Charge transfer with six strictly correlated electrons on 7 sites of a honeycomb lattice

A finite lattice model has six electrons, at most two per site. Along two unit vectors at 60°, the sites are A (1,0), B (2,0), C (3,1), D (0,2), E (1,2), F (1,3), G (0,4):

  A B
       C
  D E
     F
    G

The Coulomb pair energy 60/r is rounded to w = 60, 35, 30, 23, 20, 17, 17 at squared distances r² = 1, 3, 4, 7, 9, 12, 13. A pair on one site has w = 90. For 0 ≤ x ≤ 1 the mean occupations are ρ = A 1.7 − x, B 0.8, C 0.4, D 0.7, E 2 − x, F 0.3 + x, G 0.1 + x. A plan is a mixture of configurations (lists of occupied sites) with these means, and V(x) is the least mean repulsion of any plan.

The pair energies are
   A  B  C  D  E  F  G
A 90 60 23 35 30 20 17
B    90 35 30 35 23 17
C       90 23 35 30 20
D          90 60 35 30
E             90 60 35
F                90 60
G                   90

Lower bounds. For a potential u on the sites, let c be the least of repulsion minus summed u over the 357 configurations. Averaging over a plan gives V(x) ≥ c + Σ u_i ρ_i(x), a line of slope u_F + u_G − u_A − u_E. Each u below is optimal at the stated x, and a configuration that attains c is in brackets.
1. At x = 0, u = (111, 98, 17, 101, 151, 64, 0) has c = 710 − 723 = −13 (AABDEE) and Σuρ = 665.8 − 198x, so V ≥ 652.8 − 198x.
2. At x = 1, u = (19, 34, 0, 62, 122, 125, 89) has c = 547 − 451 = 96 (ABDEFG) and Σuρ = 393.3 + 73x, so V ≥ 489.3 + 73x.
3. Lines 1 and 2 cross at x ≈ 0.60, where u = (46, 34, 0, 66, 126, 81, 13) has c = 606 − 425 = 181 (AACEEF) and Σuρ = 429.2 − 78x, so V ≥ 610.2 − 78x.
4. Lines 1 and 3 cross at x ≈ 0.36, where u = (84, 69, 0, 74, 129, 77, 13) has c = 673 − 572 = 101 (AABEEF) and Σuρ = 532.2 − 123x, so V ≥ 633.2 − 123x.
5. Lines 2 and 3 cross at x ≈ 0.80, where u = (19, 34, 0, 47, 107, 110, 41) has c = 500 − 311 = 189 (ABCEFG) and Σuρ = 343.5 + 25x, so V ≥ 532.5 + 25x.
6. Lines 1 and 4 cross at x ≈ 0.26, where u = (99, 84, 15, 89, 144, 64, 0) has c = 673 − 634 = 39 (AABEEF) and Σuρ = 611 − 179x, so V ≥ 650 − 179x.
7. Lines 3 and 4 cross at x ≈ 0.51, where u = (51, 39, 0, 69, 129, 79, 13) has c = 606 − 439 = 167 (AACEEF) and Σuρ = 449.2 − 88x, so V ≥ 616.2 − 88x.
8. Lines 3 and 5 cross at x ≈ 0.75, where u = (19, 34, 0, 47, 107, 82, 13) has c = 534 − 289 = 245 (ABCDEF) and Σuρ = 332.3 − 31x, so V ≥ 577.3 − 31x.
9. Lines 1 and 6 cross at x ≈ 0.15, where u = (106, 93, 17, 96, 146, 64, 0) has c = 623 − 611 = 12 (AABDEF) and Σuρ = 639.8 − 188x, so V ≥ 651.8 − 188x.
10. Lines 4 and 7 cross at x ≈ 0.49, where u = (79, 69, 0, 69, 129, 77, 13) has c = 673 − 562 = 111 (AABEEF) and Σuρ = 520.2 − 118x, so V ≥ 631.2 − 118x.

Upper bounds. At both ends, and wherever the highest line changes, a plan attains it:
x = 0: 0.3 AABEEF + 0.2 AABDEE + 0.2 AACDEE + 0.2 ABCDEE + 0.1 ABDEEG costs 0.3·673 + 0.2·710 + 0.2·629 + 0.2·616 + 0.1·599 = 652.8.
Lines 1 and 9, x = 1/10 = 0.1: 0.3 AABEEF + 0.2 AACDEE + 0.2 ABCDEE + 0.2 ABDEEG + 0.1 AABDEF costs 0.3·673 + 0.2·629 + 0.2·616 + 0.2·599 + 0.1·623 = 633.
Lines 9 and 6, x = 1.8/9 = 0.2: 0.3 AABEEF + 0.3 ABDEEG + 0.2 AACDEE + 0.2 ABCDEF costs 0.3·673 + 0.3·599 + 0.2·629 + 0.2·534 = 614.2.
Lines 6 and 4, x = 16.8/56 = 0.3: 0.3 ABDEEG + 0.2 AABEEF + 0.2 ABCDEF + 0.1 AACDEF + 0.1 AACEEG + 0.1 ABDEEF costs 0.3·599 + 0.2·673 + 0.2·534 + 0.1·549 + 0.1·540 + 0.1·663 = 596.3.
Lines 4 and 10, x = 2/5 = 0.4: 0.2 AACEEG + 0.2 ABCDEF + 0.2 ABDEEF + 0.2 ABDEFG + 0.1 AABEEF + 0.1 ABDEEG costs 0.2·540 + 0.2·534 + 0.2·663 + 0.2·547 + 0.1·673 + 0.1·599 = 584.
Lines 10 and 7, x = 15/30 = 0.5: 0.3 ABDEFG + 0.2 AACEEG + 0.2 ABCDEF + 0.2 ABDEEF + 0.1 ABEEFG costs 0.3·547 + 0.2·540 + 0.2·534 + 0.2·663 + 0.1·607 = 572.2.
Lines 7 and 3, x = 6/10 = 0.6: 0.4 ABDEFG + 0.2 ABCDEF + 0.2 ABEEFG + 0.1 AACEEF + 0.1 ACDEEG costs 0.4·547 + 0.2·534 + 0.2·607 + 0.1·606 + 0.1·558 = 563.4.
Lines 3 and 8, x = 32.9/47 = 0.7: 0.3 ABDEFG + 0.3 ABEEFG + 0.2 ABCDEF + 0.2 ACDEFG costs 0.3·547 + 0.3·607 + 0.2·534 + 0.2·513 = 555.6.
Lines 8 and 5, x = 44.8/56 = 0.8: 0.3 ABDEFG + 0.2 ABEEFG + 0.2 ACDEFG + 0.1 ABCEFG + 0.1 ABDEFF + 0.1 BCDEFG costs 0.3·547 + 0.2·607 + 0.2·513 + 0.1·500 + 0.1·616 + 0.1·528 = 552.5.
Lines 5 and 2, x = 43.2/48 = 0.9: 0.3 ABDEFG + 0.2 ABEFFG + 0.2 ACDEFG + 0.2 BCDEFG + 0.1 ABEEFG costs 0.3·547 + 0.2·610 + 0.2·513 + 0.2·528 + 0.1·607 = 555.
x = 1: 0.3 ABEFFG + 0.2 ABDEFG + 0.2 ACDEFG + 0.2 BCDEFG + 0.1 BDEFGG costs 0.3·610 + 0.2·547 + 0.2·513 + 0.2·528 + 0.1·617 = 562.3.
Mixing neighbouring plans attains it in between, so V is exact throughout. Its greatest sag below its end-to-end chord is 35.35, and relative to that the largest gap was 84% with 2 lines, 20% with 3, 13% with 4, 7.2% with 5 to 7, 1.3% with 8 and 1.2% with 9.

At a kink two potentials are optimal, so their difference stops a combination of counts n from fluctuating:
x | slope | in every optimal plan
0.1 | −198 → −188 | n(CFG) = 1
0.2 | −188 → −179 | 7n(FG) + 5n(CE) − 2n(B) = 15, and also n(ABD) = 3
0.3 | −179 → −123 | n(FG) = 1
0.4 | −123 → −118 | n(AD) = 2
0.5 | −118 → −88 | n(F) − 14n(A) − 15n(B) = −28, and also n(AB) = 2
0.6 | −88 → −78 | 7n(F) + 5n(CG) + 2n(DE) = 16, and also n(CFG) = 2
0.7 | −78 → −31 | n(F) − 19n(DE) − 27n(A) = −64, and also n(A) = 1
0.8 | −31 → 25 | n(FG) = 2
0.9 | 25 → 73 | 16n(G) + 5n(DEF) = 31
For any bias b between −179 and −123, V(x) − bx is least at x = 0.3.